Temple's inequality for atoms coupled to cavities on an open chain of four sites

The bonds ⟨ij⟩ are 1–2, 2–3, 3–4. N bosonic excitations hop by −Σ t(bᵢ†bⱼ + bⱼ†bᵢ). On sites 1 and 4 a two-level atom holds at most one, at energy δ, and elsewhere a cavity holds any number, at energy 0. Enclose the lowest eigenvalue E₀ for
  (a) N = 3; t = 3; δ = 1
  (b) N = 3; t = 1; δ = 1
  (c) N = 3; t = 1; δ = −3

Bounds on energies and overlaps are rounded outwards (lower ones down, upper ones up). Percentages come from the rounded numbers as printed.

(a) Use the symmetric wavefunction ψ of the N positions, labelled by the sites' occupations. A hop from a site with n bosons then carries a factor n. No off-diagonal element is positive, so by Perron–Frobenius some ground state is nonnegative and has every symmetry. Up to the site permutation (1 4)(2 3), the amplitudes (with their weights) are ψ₁ on 1200 (6), ψ₂ on 1110 (12), ψ₃ on 1101 (12), ψ₄ on 1020 (6), ψ₅ on 0300 (2), ψ₆ on 0210 (6). The weight w counts the configurations that share an amplitude, times N!/Π nᵢ!. H is symmetric for the squared norm Σ wψ², and ⟨H⟩ = Σ wψ(Hψ)/Σ wψ². On the amplitudes, H acts as
  (Hψ)₁ = ψ₁ − 6ψ₂ − 3ψ₅
  (Hψ)₂ = −3ψ₁ + ψ₂ − 3ψ₃ − 3ψ₄ − 3ψ₆
  (Hψ)₃ = −3ψ₂ − ψ₃ − 3ψ₄
  (Hψ)₄ = −6ψ₂ − 6ψ₃ + ψ₄ − 3ψ₆
  (Hψ)₅ = −9ψ₁ − 9ψ₆
  (Hψ)₆ = −6ψ₂ − 3ψ₄ − 3ψ₅ − 6ψ₆

Delete row and column 6. What is left maps (4, 4, 4, 5, 5) to (−35, −35, −31, −43, −36), so none of its levels is below the smallest entry-by-entry ratio of the second vector to the first (Barta). By interlacing, the second level of these equations is at least β = −35/4. Then ⟨(H − E₀)(H − β)⟩ ≥ 0 gives E₀ ≥ ⟨H⟩ − σ²/(β − ⟨H⟩), for a state of variance σ² with ⟨H⟩ < β (Temple), while E₀ ≤ ⟨H⟩.

ψ = (2, 2, 1, 2, 4, 4) has Hψ = (−22, −25, −13, −28, −54, −54), and
  ⟨ψ|ψ⟩ = 24 + 48 + 12 + 24 + 32 + 96 = 236
  ⟨ψ|Hψ⟩ = −264 − 600 − 156 − 336 − 432 − 1296 = −3084
  ⟨Hψ|Hψ⟩ = 2904 + 7500 + 2028 + 4704 + 5832 + 17496 = 40464
So ⟨H⟩ = −3084/236 = −771/59 ≤ −13.0677 and σ² = 40464/236 − (3084/236)² ≈ 0.6903. In terms of the three sums, Temple's bound is (β⟨ψ|Hψ⟩ − ⟨Hψ|Hψ⟩)/(β⟨ψ|ψ⟩ − ⟨ψ|Hψ⟩), so E₀ ≥ [−(35/4)·(−3084) − 40464]/[−(35/4)·236 + 3084] ≥ −13.2277.

ψ = (6, 7, 4, 8, 15, 16) has Hψ = (−81, −95, −49, −106, −198, −207), and
  ⟨ψ|ψ⟩ = 216 + 588 + 192 + 384 + 450 + 1536 = 3366
  ⟨ψ|Hψ⟩ = −2916 − 7980 − 2352 − 5088 − 5940 − 19872 = −44148
  ⟨Hψ|Hψ⟩ = 39366 + 108300 + 28812 + 67416 + 78408 + 257094 = 579396
So ⟨H⟩ = −44148/3366 = −7358/561 ≤ −13.1158 and σ² = 579396/3366 − (44148/3366)² ≈ 0.1060. Then E₀ ≥ [−(35/4)·(−44148) − 579396]/[−(35/4)·3366 + 44148] ≥ −13.1402. This state's squared overlap with the ground state is at least (β − ⟨H⟩)/(β − E₀) (Eckart), and so by the lower bound at least 0.994.

Hence −13.1402 ≤ E₀ ≤ −13.1158, a gap of 0.19% of the trial energy's depth below the best unsymmetrized configuration (at 0). Numerically (uncertified) E₀ ≈ −13.1232, so the lower bound has 70% of the slack.

(b) Now
  (Hψ)₁ = ψ₁ − 2ψ₂ − ψ₅
  (Hψ)₂ = −ψ₁ + ψ₂ − ψ₃ − ψ₄ − ψ₆
  (Hψ)₃ = −ψ₂ + ψ₃ − ψ₄
  (Hψ)₄ = −2ψ₂ − 2ψ₃ + ψ₄ − ψ₆
  (Hψ)₅ = −3ψ₁ − 3ψ₆
  (Hψ)₆ = −2ψ₂ − ψ₄ − ψ₅ − 2ψ₆

Delete row and column 6. What is left maps (3, 3, 2, 3, 4) to (−7, −5, −4, −7, −9), so β = −7/3.

ψ = (1, 1, 0, 1, 3, 3) has Hψ = (−4, −4, −2, −4, −12, −12), and
  ⟨ψ|ψ⟩ = 6 + 12 + 6 + 18 + 54 = 96
  ⟨ψ|Hψ⟩ = −24 − 48 − 24 − 72 − 216 = −384
  ⟨Hψ|Hψ⟩ = 96 + 192 + 48 + 96 + 288 + 864 = 1584
So ⟨H⟩ = −384/96 = −4 and σ² = 1584/96 − (384/96)² = 0.5. Then E₀ ≥ [−(7/3)·(−384) − 1584]/[−(7/3)·96 + 384] = −43/10 = −4.3.

ψ = (5, 5, 2, 6, 14, 14) has Hψ = (−19, −22, −9, −22, −57, −58), and
  ⟨ψ|ψ⟩ = 150 + 300 + 48 + 216 + 392 + 1176 = 2282
  ⟨ψ|Hψ⟩ = −570 − 1320 − 216 − 792 − 1596 − 4872 = −9366
  ⟨Hψ|Hψ⟩ = 2166 + 5808 + 972 + 2904 + 6498 + 20184 = 38532
So ⟨H⟩ = −9366/2282 = −669/163 ≤ −4.1042 and σ² = 38532/2282 − (9366/2282)² ≈ 0.0400. Then E₀ ≥ [−(7/3)·(−9366) − 38532]/[−(7/3)·2282 + 9366] ≥ −4.1269. This state's squared overlap with the ground state is at least 0.987.

Hence −4.1269 ≤ E₀ ≤ −4.1042, a gap of 0.55% of the trial energy's depth below the best unsymmetrized configuration (at 0). Numerically E₀ ≈ −4.1103, so the lower bound has 73% of the slack.

(c) Now
  (Hψ)₁ = −3ψ₁ − 2ψ₂ − ψ₅
  (Hψ)₂ = −ψ₁ − 3ψ₂ − ψ₃ − ψ₄ − ψ₆
  (Hψ)₃ = −ψ₂ − 7ψ₃ − ψ₄
  (Hψ)₄ = −2ψ₂ − 2ψ₃ − 3ψ₄ − ψ₆
  (Hψ)₅ = −3ψ₁ − 3ψ₆
  (Hψ)₆ = −2ψ₂ − ψ₄ − ψ₅ − 2ψ₆

Delete row and column 3. What is left maps (1, 1, 1, 1, 1) to (−6, −6, −6, −6, −6), so β = −6.

ψ = (1, 2, 4, 2, 1, 1) has Hψ = (−8, −14, −32, −19, −6, −9), and
  ⟨ψ|ψ⟩ = 6 + 48 + 192 + 24 + 2 + 6 = 278
  ⟨ψ|Hψ⟩ = −48 − 336 − 1536 − 228 − 12 − 54 = −2214
  ⟨Hψ|Hψ⟩ = 384 + 2352 + 12288 + 2166 + 72 + 486 = 17748
So ⟨H⟩ = −2214/278 = −1107/139 ≤ −7.9640 and σ² = 17748/278 − (2214/278)² ≈ 0.4160. Then E₀ ≥ [−6·(−2214) − 17748]/[−6·278 + 2214] = −744/91 ≥ −8.1759.

ψ = (3, 6, 15, 9, 3, 4) has Hψ = (−24, −49, −120, −73, −21, −32), and
  ⟨ψ|ψ⟩ = 54 + 432 + 2700 + 486 + 18 + 96 = 3786
  ⟨ψ|Hψ⟩ = −432 − 3528 − 21600 − 3942 − 126 − 768 = −30396
  ⟨Hψ|Hψ⟩ = 3456 + 28812 + 172800 + 31974 + 882 + 6144 = 244068
So ⟨H⟩ = −30396/3786 = −5066/631 ≤ −8.0285 and σ² = 244068/3786 − (30396/3786)² ≈ 0.0087. Then E₀ ≥ [−6·(−30396) − 244068]/[−6·3786 + 30396] = −5141/640 ≥ −8.0329. This state's squared overlap with the ground state is at least 0.997.

Hence −8.0329 ≤ E₀ ≤ −8.0285, a gap of 0.22% of the trial energy's depth below the best unsymmetrized configuration (at −6). Numerically E₀ ≈ −8.02997, so the lower bound has 67% of the slack.